Ground-state energy of a 4:1:2 mixture of parallel dipoles with Z = 1, 3 and 20 in 2 dimensions

Classical parallel dipoles of the species P, Q and R, with moments Z = 1, 3 and 20, fill a plane in the proportions 4:1:2. The pair energy is Z_i Z_j/r³. The dipoles are normal to the plane, and there is one per unit area on average. Bound E₀, the infimum of the energy per formula unit P₄QR₂ over all periodic arrangements, with any cell.

Bounds are rounded outwards (lower ones down, upper ones up). Gaps and other differences come from the printed bounds.

Write 1/r³ = (2/√π) ∫ √τ exp(−τr²) dτ. Each Gaussian is nonnegative and so is its transform, so it contributes at least the larger of 0 and ½[(2209/7)π/τ − 813], from the mean density and ΣZ² = 813. They cross at τ = (2209/5691)π. Integrating gives Onsager's smearing bound, E₀ ≥ (4π/3) × 813 × (2209/5691)^(3/2) ≥ 823.

A crystal with the energy ε per particle at density 1 has ερ^(3/2) at density ρ. Coexisting crystals at equal pressure then have the mean energy ⟨ε^(2/5)⟩^(5/2), so the table gives ε^(2/5). It has the pure crystals and the best compounds tried (overall or for this composition), whose free parameters are tuned within a range.
formula | structure type | if unmixed | change | value, at most
P | triangular | – | – | 1.81637
Q | triangular | – | – | 4.37421
R | triangular | – | – | 19.95384
P₂R | double rows (b/a = 2) | 7.86219 | −0.18 | 7.68523
P₂R | centred honeycomb | 7.86219 | −0.18 | 7.68527
Q₂R | double rows (b/a = 2.51) | 9.56742 | −0.15 | 9.41469
P₃R | centred kagome | 6.35074 | −0.12 | 6.22925
P₄R | squares in squares | 5.44386 | −0.18 | 5.26740
Q₄R | squares in squares | 7.49014 | −0.13 | 7.36266
P₆R | triangles in triangles | 4.40744 | −0.18 | 4.23228
The lowest combination with the right composition is P₂R + (1/2) Q₂R + (1/2) P₄R, with E ≤ 971.12. Here P₂R is c2mm with a = 1.790 and b/a = 2, P at (0, 0.307), R at (0, 0). Here Q₂R is c2mm with a = 1.768 and b/a = 2.513, Q at (0, 0.289), R at (0, 0). Here P₄R is p4mm with a = 1.914, R at (0, 0), P at (0.271, 1/2).

More generally, replace each pair energy by a smooth h_ij(r) that is no larger. If the matrix of Fourier transforms ĥ_ij(k) is positive semidefinite, the sum of h over all pairs and self-pairs is a sum of squares over k, so keeping k = 0 alone gives E₀ ≥ [Σ n_i n_j ĥ_ij(0)/7 − Σ n_i h_ii(0)]/2, where n = 4, 1, 2. A semidefinite program takes h_ij as a Gaussian-smoothed pair energy plus a polynomial in r² times a Gaussian, and interval arithmetic verifies it. Its dual is the relaxed optimum, a set of neighbour shells (uncertified, and counted only above 0.02 neighbours) that no crystal need have. The table has the nearest shell of the pairs with R. Gaps are relative to the size of the upper bound.
method | R around P | R around Q | R around R | lower bound | gap | seconds (per Gaussian width)
Gaussians | – | – | – | 823 | 15% | –
degree 3 | 3.63 at 1.20 | 31.5 at 1.66 | – | 958.1 | 1.3% | 1.1
degree 7 | 2.93 at 1.14 | 3.62 at 1.30 | 3.64 at 1.87 | 965.96 | 0.53% | 2.1
degree 15 | 2.86 at 1.13 | 3.69 at 1.31 | 2.73 at 1.83 | 966.48 | 0.48% | 6.5
degree 25 | 2.85 at 1.13 | 3.7 at 1.31 | 2.73 at 1.83 | 966.51 | 0.47% | 14
So 966.51 ≤ E₀ ≤ 971.12. For comparison, P₂R has 2 P around P at 0.98, 1 R around P at 1.10 and 2 R around R at 1.79; Q₂R has 2 Q around Q at 0.95, 3 R around Q at 1.28–1.29 and 2 R around R at 1.77; P₄R has 2 P around P at 0.62, 2 R around P at 1.09 and 4 R around R at 1.91.

Do the species mix? For one species with Z = 1 at density 1, the same method proves an energy ε of at least 4.4463725 per particle. By scaling, a fully separated state, whatever its crystals, has E ≥ 7[Σ n (Z²ε)^(2/5)/7]^(5/2) ≥ 1030.07, and the pure crystals above give E ≤ 1030.08. The combination above is lower, so mixing saves between 58.95 and 63.57 per formula unit.